The dipole moment μ_z of HSGa from energy bounds alone

HSGa lies in the yz plane, with z pointing from S to Ga and H on the +y side. It has S–H = 1.36 Å, S–Ga = 2.33 Å and ∠HSGa = 90°. Ĥ is the Coulomb Hamiltonian of 8 electrons (40 more are frozen) in 8 orbitals: 16a′² 17a′² 6a″² 18a′² of Hartree–Fock (RHF) in cc-pVDZ, and the 4 virtual combinations closest to the STO-3G space. Its rounded integrals define a finite-basis problem, not the continuum one. Energies are in mEh, with totals counted from E(RHF) = −2321.369 Eh. The Fock levels are 16a′ −528 (48% on S), 17a′ −477 (55% on S), 6a″ −360 (93% on S), 18a′ −316 (63% on Ga), 19a′ 119 (98% on Ga), 7a″ 130 (93% on Ga), 20a′ 300 (69% on Ga) and 21a′ 419 (51% on S). Percentages are uncertified weights of orbitals on atoms and, below, of vectors in excitations i → a of the RHF determinant (only the largest are listed).

ψ is the lowest of 924 ¹A′ states (in Cs), and A is the dipole moment μ_z, Σqz over all charges q, about the centre of nuclear charge (in D). Operators are projected on these states. Enclose ⟨A⟩ in ψ from the concavity of the lowest energy of Ĥ + λA, using a sharp floor under the second level and these trial states, found anew at each λ in fixed orbitals: configuration interaction truncated by excitation rank. Bounds are rounded outwards. Widths are taken from the printed bounds; other table entries, intermediate steps and diagnostics use unrounded values.

As exceptions, the worked example's bounds on ⟨A⟩, its δ, each λ* and ratios quoted in the text come from the printed numbers. The Ritz bound U is rounded up, and Temple's L down.

Shell by shell, RHF gives −25.402 (frozen electrons) + 2×4.938 (16a′) + 2×3.697 (17a′) + 2×6.511 (6a″) − 2×1.518 (18a′) ≈ 1.9. A's spectrum lies between A₋ = −57.7 and A₊ = 32.9. With ψ as a trial state, the lowest ¹A′ level of Ĥ + λ(A − 1.9) obeys E₀(λ) ≤ E₀(0) + λ(⟨A⟩ − 1.9). So ⟨A⟩ is enclosed by a Ritz bound U ≥ E₀(0) and Temple's L = E − σ²/(β − E) ≤ E₀(±λ), where E and σ are a trial state's mean energy and spread. β is the second level (at λ = 0, 89% 18a′ → 19a′) rounded down, and is proved by an untimed Cholesky factorization after lifting the lowest state. λ is in mEh per D.

CISDT (299 functions) has U = −46.7. At λ = 10, L = −60.36 − 51.438²/(110 + 60.36) ≈ −75.9, so ⟨A⟩ ≥ 1.9 + (−75.9 + 46.7)/10 ≈ −1.1. At λ = −10, L = −56.38 − 47.343²/(176 + 56.38) ≈ −66.1, so ⟨A⟩ ≤ 1.9 + (−46.7 + 66.1)/10 ≈ 3.9.
λ | E | σ | β | L | ⟨A⟩
−50 | −278.4 | 56.0 | −107 | −296.7 | ≤ 6.9
−20 | −86.6 | 44.7 | 167 | −94.5 | ≤ 4.3
−10 | −56.4 | 47.3 | 176 | −66.1 | ≤ 3.9
−5 | −48.8 | 48.8 | 170 | −59.8 | ≤ 4.6
−2 | −46.9 | 49.6 | 163 | −58.7 | ≤ 7.9
0 | −46.8 | 50.1 | 157 | −59.1 | –
2 | −47.6 | 50.5 | 150 | −60.5 | ≥ −5.0
5 | −50.5 | 51.0 | 137 | −64.4 | ≥ −1.7
10 | −60.4 | 51.4 | 110 | −75.9 | ≥ −1.1
20 | −100.1 | 51.0 | 39 | −118.8 | ≥ −1.8
50 | −402.2 | 60.4 | −328 | −451.4 | ≥ −6.2

Summed over excited states, the uncertified curvature −E₀″(0) is χ = 2×1.57²/250 (82% 6a″ → 7a″) + 2×1.87²/406 (61% 16a′ → 19a′) + 2×2.31²/429 (63% 18a′ → 21a′) + 2×5.79²/441 (52% 18a′ → 20a′) + … ≈ 0.231. If the uncertainty δ = U − L(0) = 12.4 and χ stayed constant, ±λ would give a width of 2δ/λ + χλ, which is least, 4.8, at λ* = √(24.8/0.231) ≈ 10. Of the actual 5.0, rounding aside, about 48% comes from curvature, 46% from the errors of L and the rest from the error of U.

For each trial space, trying round λ in a range set by λ*, the excitation gap and A's spread, and with the width in units of 0.125, the distance from RHF's 1.857 to the uncertified true 1.732:
trial | dimension | ms each | δ | λ* | best λ tried | lower | upper | width
RHF | 1 | <0.1 | 280 | 49 | 10, −20 | −44 | 22 | 530
CISD | 87 | 0.7 | 18 | 12 | ±10 | −2.0 | 4.9 | 55
CISDT | 299 | 4 | 12 | 10 | ±10 | −1.1 | 3.9 | 40
CISDTQ | 625 | 26 | 0.45 | 2.0 | ±2 | 1.27 | 2.19 | 7.4
CISDTQ5 | 837 | 61 | 0.12 | 1.0 | ±1 | 1.48 | 1.97 | 3.9
CISDTQ56 | 913 | 79 | 0.0039 | 0.18 | ±0.2 | 1.689 | 1.775 | 0.69

From CISDT to CISDTQ56, δ shrinks 3100-fold and the width 58-fold. The RHF value, 1.8567, is first excluded by CISDTQ56, and that proves that correlation in this space lowers ⟨A⟩ by 0.081 to 0.168 D. ⟨A⟩ is positive, as CISDTQ is the first to prove. Of the uncertified shift, −0.125, changes of occupation (chiefly 16a′ −0.026, 17a′ −0.030, 18a′ −0.052, 19a′ +0.038 and 7a″ +0.038) supply −0.379. The other 0.254 is off-diagonal, A_pq times the density matrix, with its largest terms from 17a′–18a′ (2×5.38×0.0240 ≈ 0.26), 6a″–7a″ (2×2.26×(−0.0496) ≈ −0.22) and 18a′–20a′ (2×4.63×0.0176 ≈ 0.16).

Varying ∠HSGa, with new orbitals but λ kept near its best value above, CISDTQ56 gives:
∠HSGa | RHF value | β − U | δ | λ | lower | upper
90° | 1.86 | 205 | 0.0039 | ±0.2 | 1.689 | 1.775
120° | 1.72 | 203 | 0.0026 | 0.1, −0.2 | 1.623 | 1.702
140° | 1.87 | 206 | 0.0021 | ±0.1 | 1.790 | 1.863
160° | 2.08 | 210 | 0.0017 | ±0.1 | 2.007 | 2.076